Casimir bounds for Mn₁₄ as a 14-site fragment of the square lattice

All 14 sites are Mn³⁺ (s = 2). H = Σ J Sᵢ·Sⱼ over 17 bonds (model values, cm⁻¹):
J = 4 on 1–5, 4–10, 5–6, 5–11, 6–7, 7–8, 8–9, 9–10, 10–14
J = −4 on 1–2, 2–6, 3–4, 3–9, 6–12, 9–13, 11–12, 13–14
Bound E₀, the lowest of its 6.1×10⁹ energies, by splitting H into solvable pieces.

Bounds, including those in the coupled state's steps, are rounded outwards (lower ones down, upper ones up). Gaps, the slack and its shares come from the printed numbers.

If H is a sum of pieces, E₀ is at least the sum of their lowest eigenvalues. S(A) sums the spins on the sites A, so S(A)² = Σ s(s+1) + 2Σ Sᵢ·Sⱼ. Two such spins of sizes a and b, coupled to c (written a ⊗ b → c), have S(A)·S(B) = [c(c+1) − a(a+1) − b(b+1)]/2. Images are under the 8 symmetries generated by (3 13)(4 14) and (1 4)(2 3)(5 10)(6 9)(7 8)(11 14)(12 13).

Minimizing each bond, E₀ ≥ −8×4×2×2 − 9×4×2×(2 + 1) = −344. That would need S₅·S(1,6,11) = −3×6 = −18, below its minimum −14.

A star is a site with some of its neighbours. A linear program shares the couplings among stars:
  4 S₅·S(1,6,11) ≥ −4×2×(6 + 1) = −56; likewise S₁₀·S(4,9,14)
  2 S₇·S(6,8) ≥ −2×2×(4 + 1) = −20; likewise S₈·S(7,9)
  −4 S₁·S₂ ≥ −4×2×2 = −16; likewise S₃·S₄, S₁₁·S₁₂ and S₁₃·S₁₄
  −4 S₂·S₆ ≥ −4×2×2 = −16; likewise S₃·S₉, S₆·S₁₂ and S₉·S₁₃
  2 S₆·S₇ ≥ −2×2×(2 + 1) = −12; likewise S₈·S₉
Pairs in several pieces get their full J: 2×2 = 4 on 6–7, 7–8 (and pairs equivalent by symmetry). So E₀ ≥ −2×56 − 2×20 − 4×16 − 4×16 − 2×12 = −304. Bicliques such as S(1,6)·S(2,5) gain nothing.

Any state's mean energy bounds E₀ from above. A collinear state with 3, 4, 5, 7, 9, 13, 14 down satisfies every bond and gives −17×16 = −272. In a coupled state Sᵢ acts as gᵢS(A) (projection theorem), with g = 1 at first. Joining A to B adds the energy K times the product S(A)·S(B), where K = Σ J gᵢgⱼ over the bonds between them:
  Align S(1,2,6,11,12) to 10: g = 1/5, inner bonds −4×4×4 = −64.
  Align S(3,4,9,13,14) to 10: g = 1/5, inner bonds −4×4×4 = −64.
  S(1,2,6,11,12) with S₅, 10 ⊗ 2 → 8: product (72 − 110 − 6)/2 = −22, K = 3×4×(1/5) = 2.4, energy −52.8; g scales by (110 − 22)/72 = 11/9 and −2/9.
  S(1,2,5,6,11,12) with S₈, 8 ⊗ 2 → 10: product (110 − 72 − 6)/2 = 16, K = 0, energy 0; g scales by (72 + 16)/110 = 4/5 and 1/5.
  S(1,2,5,6,8,11,12) with S₇, 10 ⊗ 2 → 8: product (72 − 110 − 6)/2 = −22, K = 4×(44/225) + 4×(1/5) = 356/225, energy −7832/225; g scales by (110 − 22)/72 = 11/9 and −2/9.
  S(1,2,5,6,7,8,11,12) with S₁₀, 8 ⊗ 2 → 10: product (110 − 72 − 6)/2 = 16, K = 0, energy 0; g scales by (72 + 16)/110 = 4/5 and 1/5.
  S(1,2,5,6,7,8,10,11,12) with S(3,4,9,13,14), 10 ⊗ 10 → 0: product (0 − 110 − 110)/2 = −110, K = 4×(44/225)×(1/5) + 3×4×(1/5)×(1/5) = 716/1125, energy < −70.008.
So E₀ ≤ −2×64 − 52.8 − 7832/225 − 70.008 < −285.61, with S = 0.

method | certified E₀ | relative gap to −290.92
17 bonds | ≥ −344.00 | 18%
+ 40 stars | ≥ −304.00 | 4.5%
+ 4 bicliques | ≥ −304.00 | 4.5%
+ mixtures of S(A)², S(B)², S(A)·S(B) on pairs, ≤ 6 connected sites, stars or bicliques (0.1 s) | ≥ −304.00 | 4.5%
SDP, ⟨O†O⟩ ≥ 0 for O linear in the spins (28 moments, <0.1 s) | ≥ −408.01 | 40%
SDP, O quadratic (888 moments, 1 s) | ≥ −291.15 | 0.079%
collinear | ≤ −272.00 | 6.5%
coupled | ≤ −285.61 | 1.8%
matrix-product state (74 multiplets kept, S = 0, 3 s) | ≤ −290.92 | 0

Uncertified ⟨Sᵢ·Sⱼ⟩, averaged over images, in the matrix-product state (coupled state in brackets): 3.94 (4.00) on 1–2, −4.65 (−4.40) on 1–5, 3.92 (4.00) on 2–6, −4.35 (−4.40) on 5–6, −4.59 (−4.30) on 6–7, −4.81 (−4.40) on 7–8. The last split's slack, −290.92 + 304 = 13.08, divides among its pieces by how far their means in that state (from unrounded correlations) exceed their minima:
piece | mean | minimum | share with images
2 S₆·S₇ | −9.17 | −12 | 43%
4 S₅·S(1,6,11) | −54.6 | −56 | 21%
2 S₇·S(6,8) | −18.8 | −20 | 18%
−4 S₂·S₆ | −15.69 | −16 | 9%
−4 S₁·S₂ | −15.76 | −16 | 7%
Rounding makes the shares total 98%.